Extinction rate of a population with infection, erosion and death by crowding

Each site of an infinite chain is empty (0) or holds a particle (1). Strings of adjacent sites change as follows:
1 → 0 at rate 1
10 → 11 and 01 → 11 at rate 0.5 each
10 → 00 and 01 → 00 at rate 2 each
111 → 101 at rate 1.5
Bound the gap α above the empty state: the supremum of the rates at which the mean particle number decays exponentially from every finite start.

Bounds are rounded outwards (lower ones down, upper ones up). Percentages come from the printed bounds.

Let [w] count the occurrences of a pattern w, with * for any site, and let a prime denote the expected rate of change. Empty sites can be eliminated, as in [10] = [1] − [11]. Then
[1]′ = −4[1] + 3[11] − 1.5[111]
[11]′ = [1] − 7[11] + [1*1]
[1*1]′ = [11] − 10[1*1] + 3[111] + [1**1] + 1.5[1*11] + 1.5[11*1] − 3[1111]
[111]′ = [11] + [1*1] − 10.5[111] + 0.5[1*11] + 0.5[11*1]

Lower bounds. These equations need not close. It is enough to find a combination F, at least a multiple of the particle number, with F′ ≤ −γF in every finite configuration; then α ≥ γ.
- F = [1] has F′ = −4[1] + 3[11] − 1.5[111]. On the configurations 1, 11, 101, 111, 1001, 1011, 1101, 1111, −F′/F is 4.00, 2.50, 4.00, 2.50, 4.00, 3.00, 3.00, 2.50. In general −F′ − 2.5F = 1.5[010] ≥ 0, so α ≥ 2.5.
- F = 12[1] + 7[11] has F′ = −41[1] − 13[11] + 7[1*1] − 18[111]. On the configurations 1, 11, 101, 111, 1001, 1011, 1101, 1111, −F′/F is 3.42, 3.06, 3.13, 3.20, 3.42, 3.00, 3.00, 3.26. In general −F′ − 2.83F = 0.04[1] + 0.19[11] + 7[001] + 11[111] ≥ 0, so α ≥ 2.83.
- F = 20[1] + 15[11] + 2[1*1] − 4[111] = 20[1] + 13[11] + 2[011] + 2[101] has F′ = −65[1] − 47[11] − 9[1*1] + 18[111] + 2[1**1] + [1*11] + [11*1] − 6[1111]. On the configurations 1, 11, 101, 111, 1001, 1011, 1101, 1111, −F′/F is 3.25, 3.22, 3.31, 3.18, 3.20, 3.22, 3.22, 3.18. In general −F′ − 3.14F = 0.1[1] + 0.1[01] + 2[0001] + 1.28[0011] + 3[0101] + 0.72[0110] + 1.72[1010] + 1.28[1111] ≥ 0, so α ≥ 3.14.

Upper bounds. Ending the process once its particles span more than 3 sites only speeds the decay. The shapes 1, 11, 101, 111 then have the generator G = [[−6,1,0,0], [6,−7,0,1], [10,0,−12,1], [0,6,2.5,−9.5]]. The vector f = (2, 5, 3, 6) has −Gf = (7, 17, 10, 19.5) ≤ 3.50f, so α ≤ 3.50. Widths 2, 4, 6, 9, 12 with f optimized give 4.00, 3.277, 3.2286, 3.22587, 3.22585 (the last in 4 s).

An F with F′ ≥ −γF likewise gives α ≤ γ. Linear programs over the patterns up to each length, verified in integers, give:
length | α ≥ | α ≤ | seconds
1 | 2.50 | 4.00 | 0.2
2 | 2.83 | 3.42 | 0.2
3 | 3.151 | 3.2301 | 0.2
4 | 3.204 | 3.22592 | 0.3
5 | 3.2206 | 3.22585 | 0.4
6 | 3.2246 | 3.22585 | 0.8
8 | 3.22578 | 3.22585 | 16

So 3.22578 ≤ α ≤ 3.22585, a width of 0.0022% of the upper bound. Counts of single sites reach 77% of the upper bound.